Gap of a valence-bond solid of spins 3/2 and 1

An infinite chain repeats the sites A, B, C, D, E, of spins 3/2, 1, 3/2, 3/2, 3/2. H = Σhᵢ has P(5/2) on AB, 4P(5/2) on BC, P(2) + P(3) on CD, 2P(3) on DE and P(2) + P(3) on EA, where P(J) projects two neighbours on total spin J. Bound the bulk gap Δ.

All bounds are rounded outwards (lower ones down, upper ones up). The percentage width comes from the printed bounds, as does the percentage after “at least”, which is rounded down.

The ground state Ω has n = 1, 1, 2, 1, 2 spin-½ singlets on AB, BC, CD, DE, EA, which caps J at 3/2, 3/2, 1, 2, 1, and is unique by the AKLT argument. With x = Sᵢ·Sᵢ₊₁:
AB: J = 1/2, 3/2, 5/2 has x = −5/2, −1, 3/2, so h = (2x + 5)(x + 1)/20
BC: J = 1/2, 3/2, 5/2 has x = −5/2, −1, 3/2, so h = (2x + 5)(x + 1)/5
CD, EA: J = 0, 1, 2, 3 has x = −15/4, −11/4, −3/4, 9/4, so h = −(4x + 15)(4x + 11)(x − 3)/360
DE: J = 0, 1, 2, 3 has x = −15/4, −11/4, −3/4, 9/4, so h = (4x + 15)(4x + 11)(4x + 3)/2880

Upper bounds. The single mode ΣuᵢSᵢᶻΩ is orthogonal to Ω. Sᵢᶻ raises a bond's total spin J by at most 1, so the bond costs K|uᵢ − uᵢ₊₁|², with K the product of the top J's probability, the mean squared matrix element and the first penalty. Correlations are ⟨SᵢᶻSⱼᶻ⟩ = (Sᵢ+1)(Sⱼ+1)/3 times −n/(n+2) for each bond between.
bond | J: probability | squared element | K | −n/(n+2)
AB | 1/2: 4/9, 3/2: 5/9 | 3/2 → 5/2: 3/10 | 1/6 | −1/3
BC | 1/2: 4/9, 3/2: 5/9 | 3/2 → 5/2: 3/10 | 2/3 | −1/3
CD | 0: 3/8, 1: 5/8 | 1 → 2: 2/3 | 5/12 | −1/2
DE | 0: 1/6, 1: 5/12, 2: 5/12 | 2 → 3: 7/20 | 7/24 | −1/3
EA | 0: 3/8, 1: 5/8 | 1 → 2: 2/3 | 5/12 | −1/2
For uᵢ = (−1)ⁱ a cell has energy 47/6 and squared norm 5887/321, so Δ ≤ 0.428. Multiplying uᵢ by 4, 1, 0, 3, 0 on A, B, C, D, E changes these to 143/8 and 65783/1284, so Δ ≤ 0.349. Optimizing a plane wave that alters Ω's matrix-product tensors on 1, 2, 3, 4 sites (16, 60, 202, 646 parameters, 2 s) gives Δ ≤ 0.348, 0.3193, 0.3172, 0.3170 at a phase per cell of π. On 3 sites, waves with Sᶻ = 0, 1, 2 give 0.3172, 0.3172, 0.773.

On three sites the penalized spins of the two bonds overlap by 6j symbols. The lowest sectors of h₁ + h₂ with several states in which both bonds can be penalized:
sites | total spin | bond spins | overlaps | least nonzero level
ABC | 1 | 5/2 × 5/2 | [[1/10]] | 25E² − 125E + 99 = 0, E = (25 − √229)/10
ABC | 2 | 5/2 × 5/2 | [[3/10]] | 25E² − 125E + 91 = 0, E = (25 − 3√29)/10
ABC | 3 | 5/2 × 5/2 | [[3/5]] | 25E² − 125E + 64 = 0, E = (25 − 3√41)/10
BCD | 1 | 5/2 × 2 | [[√5/10]] | 5E² − 25E + 19 = 0, E = (25 − 7√5)/10
BCD | 2 | 5/2 × 2,3 | [[√35/10,√2/10]] | (E − 1)(25E² − 125E + 63) = 0, E = (25 − √373)/10
BCD | 3 | 5/2 × 2,3 | [[2√5/5,√5/5]] | 1
CDE | 3/2 | 2,3 × 3 | [[√35/20], [1/20]] | (E − 1)(50E² − 150E + 91) = 0, E = (15 − √43)/10
CDE | 5/2 | 2,3 × 3 | [[√10/5], [1/5]] | (E − 1)(25E² − 75E + 28) = 0, E = (15 − √113)/10
CDE | 7/2 | 2,3 × 3 | [[√3/2], [1/2]] | 1
EAB | 1 | 2 × 5/2 | [[√5/10]] | 20E² − 40E + 19 = 0, E = (10 − √5)/10
EAB | 2 | 2,3 × 5/2 | [[√35/10], [√2/10]] | (E − 1)(100E² − 200E + 63) = 0, E = (10 − √37)/10
EAB | 3 | 2,3 × 5/2 | [[2√5/5], [√5/5]] | 1
DEA has the same least levels as CDE.
Over all sectors, listed or not, the nonzero levels are at least 0.579 on ABC; 0.5686 on BCD; 0.4369 on CDE and DEA; 0.3917 on EAB. As H² ≥ Σ(hᵢ + hᵢ₊₁)² − Σhᵢ², and h² is at most its largest weight times h, H² ≥ γH holds with γ, set by BC, equal to 0.579 + 0.5686 − 4, which is not positive.

Lower bounds. Let εₘ be the least nonzero level of m consecutive terms with open ends. Terms more than 1 apart commute, so their products are ≥ 0, and ‖h‖ ≤ 4. Squaring the block and adding its translates, as Knabe did, then gives Δ ≥ (mεₘ − 4)/(m − 1), which no length below makes positive. More flexibly, a semidefinite program makes Σᵢⱼhᵢhⱼ/(m − |i − j|) − γΣhᵢ/m + Y⊗1 − 1⊗Y ≥ 0 on the block, where Y acts on the excited states of m − 1 terms, within each total spin. Over all translates Y cancels and only distant products are missing, so H² ≥ γH and Δ ≥ γ.
m | largest matrix | εₘ ≥ | its total spin and sites | unknowns in Y | γ | seconds
2 | 4 | 0.3917 | 2, EAB | 7 | fails (≈ −0.35) | 0.05
3 | 11 | 0.3641 | 5/2, DEAB | 70 | 0.225 | 0.3
4 | 30 | 0.3450 | 2, CDEAB | 687 | 0.3091 | 0.8
5 | 100 | 0.3395 | 2, BCDEAB | 6995 | 0.3156 | 63
6 | 336 | 0.3394 | 5/2, ABCDEAB | – | not run | 1

What mattered at m = 4. Each version of that inequality is limited by a worst block state (uncertified), whose products at distance 0, 1, … add up to about the best γ, in units of its energy. With Y = 0 it has 14, 50, 32, 4% of its energy on successive terms, whereas Y forces equal shares, on average over where the block starts.
version | % of its energy in the leading parts of h | products by distance | γ
Y = 0 | EA(2): 48, AB(5/2): 32, DE(3): 14, BC(5/2): 4, the rest: 2 | 1.247, −1.230, 0.092, 0.0004 | 0.109
no products beyond distance 1 | EA(2): 29, CD(2): 28, DE(3): 19, AB(5/2): 16, the rest: 8 | 1.3476, −1.2854 | 0.0621
full | EA(2): 34, AB(5/2): 24, CD(2): 23, DE(3): 14, the rest: 5 | 1.256, −1.049, 0.099, 0.003 | 0.3091

So 0.3156 ≤ Δ ≤ 0.3170, a width of 0.44% of the upper bound. The bound from the best explicit u above is too high by at least 10%.